The spinless Salpeter equation for a particle of mass 0.5 in a harmonic trap with a Gaussian plug

In the continuum in three dimensions (ħ = c = 1), H = √(p² + 0.25) + V(r), with V = r²/2 + e^(−0.5r²). Bound the lowest level E for ℓ = 0, 1 and 2. Gaps are relative to the kinetic energy, without the rest mass.

Bounds are rounded outwards (lower ones down, upper ones up). Gaps and other percentages come from the printed numbers.

Two local substitutes for the root give lower bounds. One is Herbst's inequality, which in the sector ℓ is |p| ≥ C/r with C = 2Γ(ℓ/2 + 1)²/Γ(ℓ/2 + ½)². It's applied after √(p² + 0.25) ≥ s|p| + 0.5√(1 − s²) for any s in [0, 1]. The other uses that the square root is operator monotone: for any φ(r), 0.25 + p² ≥ M = 0.25 + φ′ + (2ℓ + 2)φ/r − φ², so H ≥ V + √M if M ≥ 0. From above, the root lies below each tangent (0.25 + p² + μ²)/(2μ), which gives a Schrödinger operator, and Ritz's method can take it exactly in momentum space. All bounds are proved in interval arithmetic. Brackets show the gap to the best bound on the other side.

For ℓ = 0, where the kinetic energy is about 0.733 (uncertified):
- With C = 2/π and s = 0.77, V + 0.77C/r ≥ 1.5943, with its minimum at r ≈ 1.0, and the mass adds about 0.3190, so E ≥ 1.913 (86%).
- φ = 3.5r/(4 + r²) gives M = 0.25 + 10.5/(4 + r²) − 19.25r²/(4 + r²)² and E ≥ 2.318 (31%), tightest at r ≈ 1.3.
- φ = 4.1r/(4 + r²) − 0.5r/(1 + r²) gives M = 0.25 − 1.5/(1 + r²) + 12.3/(4 + r²) + 0.75r²/(1 + r²)² + 4.1r²/((1 + r²)(4 + r²)) − 25.01r²/(4 + r²)² and E ≥ 2.347 (27%), tightest at r ≈ 0 and 1.1.
- The best φ solves a Klein–Gordon problem: a validated node count shows 0.25 + p² ≥ max(2.451 − V, 0)², so E ≥ 2.451 (13%).
- The nonrelativistic tangent μ = 0.5 adds 0.5 to the level of p² + V, at most 2.5487, so E ≤ 3.049 (82%).
- The tangent μ = 1.27 adds about 0.7334 to the level of p²/2.54 + V, at most 1.8773, so E ≤ 2.611 (22%).
- The radial function e^(−1.4r) has ⟨V⟩ ≈ 1.353369 and ⟨p²⟩ = 1.96, so Jensen's inequality would put its kinetic term below 1.4867. Its momentum density, ∝ p²/(p² + 1.96)⁴, gives about 1.316633, so E ≤ 2.671 (30%).
- Polynomials of 4, 6 and 8 terms times e^(−3r) give E ≤ 2.54771, 2.54450 and 2.54414 (1.0 s).
So 2.451 ≤ E ≤ 2.54414, a gap of 13%. The last Ritz step gained 0.39% of that.

For ℓ = 1, where the kinetic energy is about 1.20 (uncertified):
- With C = π/2 and s = 0.92, V + 0.92C/r ≥ 2.383, with its minimum at r ≈ 1.3, and the mass adds about 0.196, so E ≥ 2.57 (52%).
- φ = 5.3r/(4 + r²) gives M = 0.25 + 26.5/(4 + r²) − 38.69r²/(4 + r²)² and E ≥ 2.95 (20%), tightest at r ≈ 1.5.
- φ = 6r/(4 + r²) − 0.6r/(1 + r²) gives M = 0.25 − 3/(1 + r²) + 30/(4 + r²) + 0.84r²/(1 + r²)² + 7.2r²/((1 + r²)(4 + r²)) − 48r²/(4 + r²)² and E ≥ 2.97 (18%), tightest at r ≈ 1.4.
- The best φ gives E ≥ 3.122 (5.6%).
- The nonrelativistic tangent μ = 0.5 adds 0.5 to the level of p² + V, at most 3.7861, so E ≤ 4.287 (97%).
- The tangent μ = 1.7 adds about 0.92353 to the level of p²/3.4 + V, at most 2.33449, so E ≤ 3.259 (11%).
- The radial function r e^(−1.9r) has ⟨V⟩ ≈ 1.5054 and ⟨p²⟩ = 3.61, so Jensen's inequality would put its kinetic term below 1.9647. Its momentum density, ∝ p⁴/(p² + 3.61)⁶, gives about 1.8050, so E ≤ 3.311 (16%).
- Polynomials of 4, 6 and 8 terms times r e^(−4r) give E ≤ 3.18952, 3.18886 and 3.18867 (1.2 s).
So 3.122 ≤ E ≤ 3.18867, a gap of 5.6%. The last Ritz step gained 0.28% of that.

For ℓ = 2, where the kinetic energy is about 1.64 (uncertified):
- With C = 8/π and s = 0.96, V + 0.96C/r ≥ 3.078, with its minimum at r ≈ 1.5, and the mass adds about 0.140, so E ≥ 3.21 (35%).
- φ = 7r/(4 + r²) gives M = 0.25 + 49/(4 + r²) − 63r²/(4 + r²)² and E ≥ 3.55 (15%), tightest at r ≈ 1.6.
- φ = 8.6r/(4 + r²) − 1.2r/(1 + r²) gives M = 0.25 − 8.4/(1 + r²) + 60.2/(4 + r²) + 0.96r²/(1 + r²)² + 20.64r²/((1 + r²)(4 + r²)) − 91.16r²/(4 + r²)² and E ≥ 3.57 (13%), tightest at r ≈ 1.5.
- The best φ gives E ≥ 3.744 (2.7%).
- The nonrelativistic tangent μ = 0.5 adds 0.5 to the level of p² + V, at most 5.0976, so E ≤ 5.598 (113%).
- The tangent μ = 2.2 adds about 1.1568 to the level of p²/4.4 + V, at most 2.6983, so E ≤ 3.856 (6.8%).
- The radial function r² e^(−2.3r) has ⟨V⟩ ≈ 1.6931 and ⟨p²⟩ = 5.29, so Jensen's inequality would put its kinetic term below 2.3538. Its momentum density, ∝ p⁶/(p² + 5.29)⁸, gives about 2.2076, so E ≤ 3.901 (9.6%).
- Polynomials of 4, 6 and 8 terms times r² e^(−5r) give E ≤ 3.80660, 3.78809 and 3.78798 (1.4 s).
So 3.744 ≤ E ≤ 3.78798, a gap of 2.7%. The last Ritz step gained 0.25% of that.

The step from ℓ = 0 to ℓ = 1 is therefore between 0.57 and 0.74.